Sharing the kinetic energy among the terms of the potential −1/r^(3/2) + r⁶

In the continuum in three dimensions, H = −∇² + V(r) (ħ = 1, mass ½), with V(r) = −1/r^(3/2) + r⁶. Bound the lowest level E for ℓ = 1, ℓ = 3 and ℓ = 5 by splitting H into two one-term problems. Errors, in brackets, are relative to the kinetic energy.

Bounds are rounded outwards (lower ones down, upper ones up), and the scaled levels ε are rounded down. Errors come from the printed numbers.

Give each term a share x of T = −∇². The lowest level of a sum is at least the sum of the lowest levels, which by scaling are ε/x³ for −1/r^(3/2) and x^(3/4) ε for r⁶. Each ε is the level for coefficients of unit size. It depends on λ, where the centrifugal term is (λ² − ¼)/r². Validated node counts bound ε from below. The best shares make ⟨T⟩ equal in the pieces' own ground states. Next, λ²/r² can have its own shares y, so that a piece's kinetic part is proportional to x(−d²/dr² − 1/(4r²)) + yλ²/r², and its own λ is λ√(y/x). The best y make the pieces agree on ⟨1/r²⟩ too. Moments are uncertified, as is a piece's slack, which is its energy in the true state minus its lowest level. Errors are measured from the middle of the true level's interval.

For ℓ = 1, λ = 1.5, and the true level has 7.1326 < E < 7.1327, ⟨T⟩ ≈ 6.65 and ⟨1/r²⟩ ≈ 1.68. With ε = −0.00265371 and 8.46549, equal shares give −0.021 + 5.034, or E ≥ 5.01 (32%), and ⟨T⟩ ≈ 0.127 and 7.55. Shares 0.186 and 0.814 give −0.412 + 7.255, or E ≥ 6.84 (4.4%), with ⟨T⟩ ≈ 6.65 and 6.68, and ⟨1/r²⟩ ≈ 2.41 and 1.59. With both kinds of share:
term | x | y | own λ | ε | level | ⟨1/r²⟩ | share of slack
−1/r^(3/2) | 0.025 | 0.259 | 4.8280 | −0.00000546386 | −0.3497 | 1.68 | 95%
r⁶ | 0.975 | 0.741 | 1.3077 | 7.60864 | 7.4655 | 1.69 | 5%
This sums to E ≥ 7.115 (0.27%), so y removes 94% of the error. The radial function r exp(−½(r/b)²) has ⟨H⟩ ≈ 2.5/b² − 0.691367/b^(3/2) + 39.375b⁶. At b = 0.604 that is 6.853 − 1.473 + 1.912, so E ≤ 7.30 (2.5%). The radial function r exp(−½(r/b)^2.5) has ⟨H⟩ ≈ 3.78745/b² − 0.887264/b^(3/2) + 10.1361b⁶. At b = 0.755 that is 6.6444 − 1.3525 + 1.8774, so E ≤ 7.170 (0.56%).

For ℓ = 3, λ = 3.5, and the true level has 18.04123 < E < 18.04124, ⟨T⟩ ≈ 14.3 and ⟨1/r²⟩ ≈ 0.853. With ε = −0.000032362 and 18.9027, equal shares give −0.0003 + 11.24, or E ≥ 11.2 (48%), and ⟨T⟩ ≈ 0.00155 and 16.9. Shares 0.051 and 0.949 give −0.244 + 18.175, or E ≥ 17.93 (0.78%), with ⟨T⟩ ≈ 14.4 and 14.4, and ⟨1/r²⟩ ≈ 1.07 and 0.847. With both kinds of share:
term | x | y | own λ | ε | level | ⟨1/r²⟩
−1/r^(3/2) | 0.0044 | 0.0608 | 13.010 | −0.0000000185214 | −0.21743 | 0.853
r⁶ | 0.9956 | 0.9392 | 3.3994 | 18.3169 | 18.25642 | 0.853
This sums to E ≥ 18.0389 (0.016%), so y removes 98% of the error. The radial function r³ exp(−½(r/b)^2.7) has ⟨H⟩ ≈ 8.68689/b² − 0.59235/b^(3/2) + 20.6113b⁶. At b = 0.778 that is 14.3518 − 0.8632 + 4.5707, so E ≤ 18.060 (0.13%).

For ℓ = 5, λ = 5.5, and the true level has 31.01927 < E < 31.01928, ⟨T⟩ ≈ 23.9 and ⟨1/r²⟩ ≈ 0.635. With ε = −0.00000262734 and 31.7192, equal shares give −0.00002 + 18.86, or E ≥ 18.8 (51%), and ⟨T⟩ ≈ 0.000126 and 28.3. Shares 0.024 and 0.976 give −0.1901 + 31.1465, or E ≥ 30.956 (0.26%), with ⟨T⟩ ≈ 23.8 and 23.9, and ⟨1/r²⟩ ≈ 0.738 and 0.634. With both kinds of share:
term | x | y | own λ | ε | level | ⟨1/r²⟩
−1/r^(3/2) | 0.0026 | 0.0268 | 17.658 | −0.00000000308961 | −0.17579 | 0.638
r⁶ | 0.9974 | 0.9732 | 5.4329 | 31.2549 | 31.19393 | 0.635
This sums to E ≥ 31.0181 (0.0049%), so y removes 98% of the error. The radial function r⁵ exp(−½(r/b)^2.7) has ⟨H⟩ ≈ 13.6206/b² − 0.460125/b^(3/2) + 42.3398b⁶. At b = 0.754 that is 23.9582 − 0.7028 + 7.7800, so E ≤ 31.036 (0.070%).